Consistent marginals for the spin-½ XYZ chain with a Dzyaloshinskii–Moriya term

Each site n ∈ ℤ has a spin Sₙ of length ½ (ħ = 1), and

H = Σₙ [−SˣₙSˣₙ₊₁ − 0.25 SʸₙSʸₙ₊₁ − 0.4 SᶻₙSᶻₙ₊₁ + 0.5 (SᶻₙSˣₙ₊₁ − SˣₙSᶻₙ₊₁)].

Bound the ground-state energy per site, e, by requiring a cluster's density matrix to look translation invariant.

Gaps and percentages come from the printed, rounded numbers, unless stated otherwise.

On S₁S₂S₃, sharing each term equally among its copies gives

K = −(1/2) (Sˣ₁Sˣ₂ + Sˣ₂Sˣ₃) − (1/8) (Sʸ₁Sʸ₂ + Sʸ₂Sʸ₃) − (1/5) (Sᶻ₁Sᶻ₂ + Sᶻ₂Sᶻ₃) + (1/4) (Sᶻ₁Sˣ₂ − Sˣ₁Sᶻ₂ + Sᶻ₂Sˣ₃ − Sˣ₂Sᶻ₃),

whose translates add up to H. The lowest of the 8 levels of K is −0.2938. So e ≥ −0.2938 (bounds are verified and rounded outwards). Averaged over translations, the true state has the same reduced density matrix (marginal) on S₁S₂ and S₂S₃, and minimizing ⟨K⟩ under that condition raises the bound to −0.2745. To see what matters, each row below requires one more operator to have the same mean on all its copies in the cluster. Each was picked for its gain and simplicity, from up to 13 tried at that step.

operator | copies' means in the previous optimal density matrix | e ≥ | part of the full gain so far
SᶻₙSˣₙ₊₁ | −0.120, −0.044 | −0.2888 | 26%
SᶻₙSˣₙ₊₁ − SˣₙSᶻₙ₊₁ | −0.10, −0.22 | −0.2745 | 100%

The multipliers of these conditions add terms that cancel between translates. Rounded, they give the certificate

K′ = −0.5 Sˣ₁Sˣ₂ − 0.5 Sˣ₂Sˣ₃ − 0.125 Sʸ₁Sʸ₂ − 0.125 Sʸ₂Sʸ₃ − 0.2 Sᶻ₁Sᶻ₂ − 0.2 Sᶻ₂Sᶻ₃ + 0.45 (Sᶻ₁Sˣ₂ − Sˣ₁Sᶻ₂) + 0.05 (Sᶻ₂Sˣ₃ − Sˣ₂Sᶻ₃) − 0.4 Sᶻ₁Sˣ₂ + 0.4 Sᶻ₂Sˣ₃.

The lowest of the 8 levels of K′ is −0.2746. So e ≥ −0.2746. The last row's −0.2745 uses the multipliers before rounding, in a separate certificate.

On S₁…S₅, equal shares give −0.2805, and equal marginals on S₁…S₄ and S₂…S₅ give −0.2674.

operator | copies' means in the previous optimal density matrix | e ≥ | part of the full gain so far | lost if only this row is dropped (from unrounded values)
SᶻₙSᶻₙ₊₁ | 0.118, 0.047, 0.047, 0.118 | −0.2749 | 43% | 0.2%
SᶻₙSˣₙ₊₁ − SˣₙSᶻₙ₊₁ | −0.18, −0.08, −0.08, −0.18 | −0.2713 | 70% | 24%
SᶻₙSˣₙ₊₁ | −0.098, −0.074, −0.088, −0.064 | −0.2677 | 98% | 29%
SˣₙSˣₙ₊₁ | 0.158, 0.155, 0.155, 0.158 | −0.2675 | 99% | 2%

Rounded, the multipliers of these conditions give

K″ = −0.16 Sˣ₁Sˣ₂ − 0.34 Sˣ₂Sˣ₃ − 0.34 Sˣ₃Sˣ₄ − 0.16 Sˣ₄Sˣ₅ − 0.06 Sʸ₁Sʸ₂ − 0.065 Sʸ₂Sʸ₃ − 0.065 Sʸ₃Sʸ₄ − 0.06 Sʸ₄Sʸ₅ − 0.08 Sᶻ₁Sᶻ₂ − 0.12 Sᶻ₂Sᶻ₃ − 0.12 Sᶻ₃Sᶻ₄ − 0.08 Sᶻ₄Sᶻ₅ + 0.14 (Sᶻ₁Sˣ₂ − Sˣ₁Sᶻ₂) + 0.18 (Sᶻ₂Sˣ₃ − Sˣ₂Sᶻ₃) + 0.14 (Sᶻ₃Sˣ₄ − Sˣ₃Sᶻ₄) + 0.04 (Sᶻ₄Sˣ₅ − Sˣ₄Sᶻ₅) − 0.12 Sᶻ₁Sˣ₂ − 0.04 Sᶻ₂Sˣ₃ + 0.04 Sᶻ₃Sˣ₄ + 0.12 Sᶻ₄Sˣ₅.

The lowest of the 32 levels of K″ is −0.2679. So e ≥ −0.2679. The last row's −0.2675 uses the multipliers before rounding, and the full −0.2674 uses all the conditions, in separate certificates.

Matrix-product states of bond dimension χ give e ≤ −0.253 (χ = 2), −0.2597 (χ = 4), −0.2607 (χ = 8), −0.2608 (χ = 16) and −0.2609 (χ = 32). The best product state found has −0.2500, so the correlation energy is about 0.0109. The table's three lower bounds impose no condition, equal means for the terms of H, and equal marginals. The gap from the third to −0.2609 is given relative to the correlation energy.

cluster | states | no condition | terms of H | marginals | gap | time
S₁S₂ | 4 | −0.368 | −0.368 | −0.368 | 983% | 0.02 s
S₁S₂S₃ | 8 | −0.2938 | −0.2938 | −0.2745 | 125% | 0.02 s
S₁…S₄ | 16 | −0.295 | −0.278 | −0.2745 | 125% | 0.02 s
S₁…S₅ | 32 | −0.2805 | −0.271 | −0.2674 | 60% | 0.04 s
S₁…S₆ | 64 | −0.2805 | −0.2682 | −0.2674 | 60% | 0.1 s
S₁…S₇ | 128 | −0.2743 | −0.2669 | −0.2639 | 28% | 3 s

Hence −0.2639 ≤ e ≤ −0.2609. The lower bound comes from the marginals on S₁…S₇, by a separate certificate that is not printed. On S₁…S₇, operators outside H close 50% of the gap left at −0.2669.

uncertified mean | optimum on 3 spins | on 7 | trial state
SˣₙSˣₙ₊₁ | 0.143 | 0.179 | 0.175
SʸₙSʸₙ₊₁ | −0.112 | −0.074 | −0.069
SᶻₙSᶻₙ₊₁ | 0.143 | 0.095 | 0.088
SᶻₙSˣₙ₊₁ − SˣₙSᶻₙ₊₁ | −0.204 | −0.132 | −0.136
SᶻₙSˣₙ₊₁ | −0.102 | −0.066 | −0.068

The optimum has entropy 1.00 bits on S₁S₂S₃ but 1.20 on S₁S₂, a drop that no translation-invariant state can have. On S₁…S₇ the drop is 0.29 bits.

With coefficient g on O = SᶻₙSˣₙ₊₁ − SˣₙSᶻₙ₊₁, equal marginals within S₁…S₆ and freshly optimized trial states with χ ≤ 16 give:

g | e ≥ | e ≤ | product state | gap | ⟨O⟩ at the optimum | in the trial state
0.25 | −0.25162 | −0.25148 | −0.25000 | 9.5% | 0.000 | 0.000
0.5 | −0.2674 | −0.2608 | −0.2500 | 61% | −0.166 | −0.136
0.75 | −0.3158 | −0.3068 | −0.2618 | 20% | −0.238 | −0.218
1 | −0.381 | −0.366 | −0.307 | 25% | −0.272 | −0.255
1.5 | −0.525 | −0.503 | −0.415 | 25% | −0.302 | −0.287